Relaxation rate of a birth–death process with cooperative self-activation

A count n = 0, 1, 2, … rises by one at rate b(n) = 16 + 6n²/(n² + 9) (inflow + cooperative self-activation) and falls by one at rate d(n) = 0.05n(n − 1)(n − 2) + 6n/(n + 3) (three-body loss + Michaelis–Menten removal). Bound the generator's gap Δ, with no cut-off on n.

Bounds are rounded outwards (lower ones down, upper ones up), and the constant B in Hardy's inequality is rounded up. Percentages come from the printed bounds.

For any observable f, the differences f(n+1) − f(n) decay under a tridiagonal matrix whose row n is −d(n), a(n) = b(n) + d(n+1), −b(n+1). Constants drop out, so its lowest level is Δ. A positive trial vector with successive ratios v(n) gives Chen's Barta-type bound Δ ≥ inf κ(n), κ = a(n) − d(n)/v(n−1) − b(n+1)v(n).
With v = 1, κ = (3n⁸ + 24n⁷ + 108n⁶ + 390n⁵ + 1167n⁴ − 234n³ − 8658n² − 30240n + 19440)/[20(n + 3)(n + 4)(n² + 9)(n² + 2n + 10)], and runs 0.9, −9/26, −33/130, 0.489, 1.55, 2.86, …. Its least value is at n = 1, and gives no bound.

From π(n+1)/π(n) = b(n)/d(n+1), the equilibrium π runs 0.000016, 0.00017, 0.0012, 0.0064, 0.026, 0.077, 0.16, 0.22, 0.22, 0.16, 0.083, 0.033, 0.010, 0.0024, …, with median 8. Hardy's inequality gives Δ ≥ 1/(4B), where B is the largest product of a tail's probability and the resistance Σ1/(πb) between it and the median. From the unrounded π, the largest on each side are 0.268 × 0.519 for n ≤ 6 and 0.130 × 0.507 for n ≥ 10. So Δ ≥ 1/(4 × 0.14) ≥ 1.78.

To force κ ≥ x, take p(n) = b(n+1)v(n) from the pivots p(n) = a(n) − x − b(n)d(n)/p(n−1). Long values of b, d and a are shown to five digits, but used unrounded:
n | b | d | a | p at x = 5.8, rounded down | at 5.9, up
0 | 16 | 0 | 17.5 | 11.7 | 11.6
1 | 16.6 | 1.5 | 19 | 11.07 | 10.96
2 | 232/13 | 2.4 | 2749/130 | 11.47 | 11.34
3 | 19 | 3.3 | 827/35 | 12.36 | 12.2
4 | 19.84 | 162/35 | 26.59 | 13.36 | 13.17
5 | 347/17 | 6.75 | 517/17 | 14.29 | 14.06
6 | 20.8 | 10 | 35.5 | 15.14 | 14.81
7 | 611/29 | 14.7 | 42.233 | 15.97 | 15.43
8 | 1552/73 | 1164/55 | 50.960 | 16.98 | 15.9
9 | 21.4 | 29.7 | 4031/65 | 18.78 | 16.15
10 | 2344/109 | 528/13 | 75.719 | 23.41 | 15.74
11 | 1403/65 | 759/14 | 1201/13 | – | 12.14
12 | 368/17 | 70.8 | 112.32 | – | −19.82
As p(10) ≥ b(11), continue with v = 1. Then κ(11 + j) − 5.8 ≥ (3j⁸ + 288j⁷ + 12004j⁶ + 283410j⁵ + 4138107j⁴ + 38151842j³ + 215838906j² + 679223880j + 895800600)/[20(j + 15)(j + 14)(j² + 22j + 130)(j² + 24j + 153)] ≥ 0, so Δ ≥ 5.8. The pivot −19.82 shows that a finite block has a level at or below 5.9, so Δ ≤ 5.9.

The same two tests, with x optimized:
pivots kept | tail v | Δ ≥ | Δ ≤ | width over the best upper bound | seconds
2 | 1 | none | 13.3 | – | 0.4
5 | 1 | 1.27 | 8.81 | 128% | 0.4
7 | 1 | 3.47 | 7.52 | 69% | 0.4
9 | 1 | 5.28 | 6.50 | 21% | 0.4
11 | 1 | 5.830 | 5.99 | 2.7% | 0.4
14 | 1 | 5.88321 | 5.8846 | 0.024% | 0.4
16 | 1 | 5.88349 | 5.88352 | <0.001% | 0.4

So 5.88349 ≤ Δ ≤ 5.88352, a width of under 0.001% of the upper bound. Hardy reaches 30% of that bound. The test function n has ⟨b⟩/Var n ≈ 21.1/3.02, about 1.19 times that bound (uncertified).